Ground state of 5 logarithmic charges on the half-line x > 0 beside 1 fixed charge

5 classical unit charges move on the half-line x > 0, with the pair energy −ln|x − x′|. Each also has the energy U(x) = (1/2)x − 2 ln|x|, from a uniform field and a charge 2 fixed at 0. Find the lowest energy E₀, and how close small clusters come to it from below.

Bounds are rounded outwards (lower ones down, upper ones up). Gaps come from the printed bounds.

With the order fixed, every term is convex, so the energy lies above its tangent plane and a stationary point is that sector's minimum. Following Stieltjes, let y = Π(x − x_i). The force on x_i from the other mobile charges is y″/(2y′), and must equal U′ = 1/2 − 2/x. So xy″ + (−x + 4)y′ vanishes at all 5 zeros of y, and is a multiple of y. The leading power fixes the factor as −5.

The operator acts as x ↦ −x + 4, x² ↦ −2x² + 10x, x³ ↦ −3x³ + 18x², x⁴ ↦ −4x⁴ + 28x³, x⁵ ↦ −5x⁵ + 40x⁴. Matching powers from the top, each coefficient is the one before times −40, −14, −6, −5/2, −4/5, so y is proportional to the Laguerre polynomial x⁵ − 40x⁴ + 560x³ − 3360x² + 8400x − 6720, with zeros at 1.491, 3.581, 6.627, 10.944, 17.357.

The energy needs only symmetric functions. The discriminant Π(x_i − x_j)² is 2²⁴·3⁵·5⁶·7³, while |y(0)| = 2⁶·3·5·7 and Σx = 40. So
E₀ = 20 − 24 ln 2 − 4.5 ln 3 − 5 ln 5 − 3.5 ln 7,
which lies between −16.437163 and −16.437162.

Cluster bounds, for comparison. Averaging over all subsets of m charges, E is 20/(m(m − 1)) times the mean energy of a subset in the weaker field tU, with t = (m − 1)/4. The same equation gives a subset's minimum. The last column is the gap per pair, relative to the unit coupling.
m | t | polynomial | best positions | minimum | factor | lower bound | gap
2 | 1/4 | x² − 16x + 32 | 2.343, 13.657 | −2.15888 | 10 | −21.589 | 52%
3 | 1/2 | x³ − 24x² + 144x − 192 | 1.872, 6.611, 15.518 | −5.613603 | 10/3 | −18.713 | 23%
4 | 3/4 | 9x⁴ − 288x³ + 2880x² − 10240x + 10240 | 1.636, 4.55, 9.204, 16.611 | −10.38522 | 5/3 | −17.309 | 8.7%